Extended Bose–Hubbard model on the chain of linked squares at filling 1/2

Each site of the infinite chain of linked squares (rings ABAB, each joined to the next by a link between A sites) holds any number of bosons, n = b†b. An A site (1/2 of all) has 2 ring bonds and 1 link bond, and a B site has 2 ring bonds.
H = −Σ_ring K_ij − ½ Σ_link K_ij + (3/2) Σ_ring n_i n_j + ¾ Σ_link n_i n_j + Σ u_i, with K_ij = b_i†b_j + h.c. and u = (3/2)n(n − 1).
Bound e, the lowest energy per site at mean density ⟨n⟩ = 1/2.

Bounds and percentage ranges are rounded outwards (lower ends down, upper ends up). Gaps and other percentages come from the printed numbers.

Anderson's bound writes H as a sum of overlapping cluster Hamiltonians h, each at least its lowest level. Single bonds need no chemical potential here. Each h conserves N = Σ n, so small N can be diagonalized (levels at or near the minimum are rounded down, to certified floors). For the tail of large N, h is bounded by a sum of one-site floors, since ±K_ij ≤ n_i + n_j, and n_i n_j ≥ 0.
A ring bond, from A to B, has h = −K₁₂ + (3/2)n₁n₂ + 0.4u₁ + ½u₂. On |0, 2⟩, |1, 1⟩, |2, 0⟩ it is [3/2, −√2, 0; −√2, 3/2, −√2; 0, −√2, 1.2]. For N = 0…4 the lowest levels are 0, −1.0001, −0.582, 1.232, 4.415. For whole n the floor is 0.6n² − 1.6n ≥ 2n − 5.4 on A and 0.75n² − 1.75n ≥ 2n − 4.5 on B, so h ≥ 2N − 9.9, which is at least 0.1 from N = 5 on.
A link bond has h = −½K₁₂ + ¾n₁n₂ + 0.2(u₁ + u₂). On |1, 1⟩, |2, 0⟩ (symmetrized) it is [3/4, −1; −1, 0.6]. For N = 0…4 the lowest levels are 0, −0.5001, −0.328, 0.516, 2.03. For whole n the floor is 0.3n² − 0.8n ≥ 0.7n − 1.8 on each end, so h ≥ 0.7N − 3.6, which is at least −0.1 from N = 5 on.
So e ≥ −1.0001 + 1/4 × (−0.5001) ≥ −1.126.

For the star of bonds around an A site, let h be 0.88u + 0.09n at the centre, plus the mean of 0.66u + 0.14n − 1.42K + 2.46n n_centre over its 2 ring neighbours, plus 0.01u + 0.05n − 0.25K + 0.375n n_centre for its link neighbour. For N = 0…4 the lowest levels are 0, −0.9554, −0.9554, −0.825, −0.661, and none is below −0.473 from there to N = 23. For whole n the floor is 1.32n² − 2.9n ≥ 0.4n − 1.98 on the centre, 0.495n² − 1.135n ≥ 0.4n − 1.09 on each of 2 tips and 0.015n² − 0.215n ≥ 0.4n − 6.3 on one tip, so h ≥ 0.4N − 10.46, which is at least −0.86 from N = 24 on.
For the star of bonds around a B site, let h be 0.34u + 0.2n at the centre, plus the mean of 0.11u + 0.2n − 0.58K + 0.54n n_centre over its 2 ring neighbours. For N = 0…4 the lowest levels are 0, −0.2632, −0.262, −0.119, 0.135, and none is below 0.489 from there to N = 7. For whole n the floor is 0.51n² − 0.89n ≥ 0.3n − 0.68 on the centre and 0.0825n² − 0.2725n ≥ 0.3n − 0.975 on each of 2 tips, so h ≥ 0.3N − 2.63, which is at least −0.23 from N = 8 on.
The stars add up to H with u replaced by u + 0.34n, so e ≥ −0.17 + 1/2 × (−0.9554) + 1/2 × (−0.2632) ≥ −0.780.

Trial states bound e from above. The best Gutzwiller product of one-site states that was found has probabilities P(0), P(1), … ≈ 0.552, 0.395, 0.051, 0.002, <0.001, … with |⟨b⟩| = 0.69 on A, and 0.551, 0.404, 0.044, 0.001, <0.001, … with |⟨b⟩| = 0.67 on B. From its unrounded amplitudes, on-site energy 0.159, neighbours' interaction 0.423 and hopping −1.043 give e ≤ −0.461. Products of clusters of 2 sites, holding 1/2 of the ring bonds, give −0.538. Matrix-product states of bond dimension 2, 4, 8 and 12 give −0.621, −0.682, −0.686 and −0.687.

In the table, a cluster's bonds first have equal weights within a class, each with its share of its ends. Then each u, n, K_ij and n_i n_j gets its own weight. The chemical potential is optimized for every entry. Sectors up to the listed N (lower for a row's smaller clusters) are certified one by one, on symmetric states, which hold the lowest level by Perron–Frobenius. A double star is a bond and every bond that touches it. 'With all neighbours' adds every adjacent site, and all bonds among them. A ball of radius 2 has the sites within two steps of one, and their bonds. An asterisk means that the tail's floor is reached, so a higher N could do better. Gaps from the reweighted bounds to −0.687 are relative to T = 1.00, the size of the hopping energy in the matrix-product state.
clusters | sites | N ≤ | states in the largest sector | e ≥ (equal) | e ≥ (reweighted) | gap | seconds
bonds | 2, 2 | 24 | 25 | −1.126 | −1.126 | 44% | 0.2
stars | 4, 3 | 21 | 1078 | −0.794 | −0.780* | 9.3% | 2
4-rings + link bonds | 4, 2 | 21 | 572 | −0.827 | −0.821* | 13% | 0.7
double stars | 5, 6 | 18 | 5273 | −0.758 | −0.728 | 4.1% | 6
bonds with all neighbours | 5, 6 | 18 | 5273 | −0.740 | −0.718 | 3.1% | 3
4-rings with all neighbours | 6 | 31 | 101592 | −0.715 | −0.711* | 2.4% | 100
balls of radius 2 | 7, 6 | 21 | 93093 | −0.723 | −0.708 | 2.1% | 82

Once averaged over the lattice's symmetries, a state has the same ⟨n⟩, ⟨u⟩ and ⟨K⟩ throughout each class, and reweighting exploits that. The optimum of the equally weighted balls of radius 2 has these uncertified averages:
part | averages | its best share of the class's u or K
α: 1 A site of degree 3 | ⟨n⟩ = 0.47, ⟨u⟩ = 0.094 | 0.58
β: 2 B sites of degree 2 | ⟨n⟩ = 0.50, ⟨u⟩ = 0.084 | 0.82
γ: 1 A site of degree 3 | ⟨n⟩ = 0.51, ⟨u⟩ = 0.124 | 0.29
δ: 1 A site of degree 2 | ⟨n⟩ = 0.52, ⟨u⟩ = 0.115 | 0.11
ε: 2 B sites of degree 1 | ⟨n⟩ = 0.46, ⟨u⟩ = 0.063 | 0.16
2 ring bonds α–β | ⟨K⟩ = 0.91 | 0.65
1 link bond α–γ | ⟨K⟩ = 0.53 | 0.98
2 ring bonds β–δ | ⟨K⟩ = 0.97 | 0.15
2 ring bonds γ–ε | ⟨K⟩ = 0.93 | 0.18
ζ: 2 B sites of degree 2 | ⟨n⟩ = 0.49, ⟨u⟩ = 0.099 | 0.02
η: 2 A sites of degree 3 | ⟨n⟩ = 0.53, ⟨u⟩ = 0.155 | 0.02
κ: 2 A sites of degree 1 | ⟨n⟩ = 0.48, ⟨u⟩ = 0.059 | <0.01
4 ring bonds ζ–η | ⟨K⟩ = 0.96 | 0.02
2 link bonds η–κ | ⟨K⟩ = 0.90 | 0.02
After reweighting, ⟨u⟩ = 0.027 to 0.121 on A sites, ⟨u⟩ = 0.086 on B sites, ⟨K⟩ = 0.94 on ring bonds and ⟨K⟩ = 0.71 on link bonds. Leaving the weights of n, of u or of the bonds unoptimized gives −0.708, −0.714 or −0.721. With all weights free, also making equivalent sites agree on every P(n) up to n = 4 adds nothing visible. Thus −0.708 ≤ e ≤ −0.687, and the Gutzwiller bound is too high by 22% to 25% of T.

With the hopping scaled by s, using reweighted stars:
s | e ≥ | Gutzwiller e ≤ | its largest |⟨b⟩|
1/4 | −0.071 | 0.001 | 0
1/2 | −0.254 (limited by the tail) | −0.003 | 0.47
3/4 | −0.510 (limited by the tail) | −0.206 | 0.68
5/4 | −1.054 (limited by the tail) | −0.725 | 0.70
3/2 | −1.332 (limited by the tail) | −0.995 | 0.71
2 | −1.891 (limited by the tail) | −1.542 | 0.72
As e is concave in s, the true hopping energy at s = 1 is at least (−1.891 + 0.687)/1 = −1.204 and at most (−0.687 + 0.254)/0.5 = −0.866.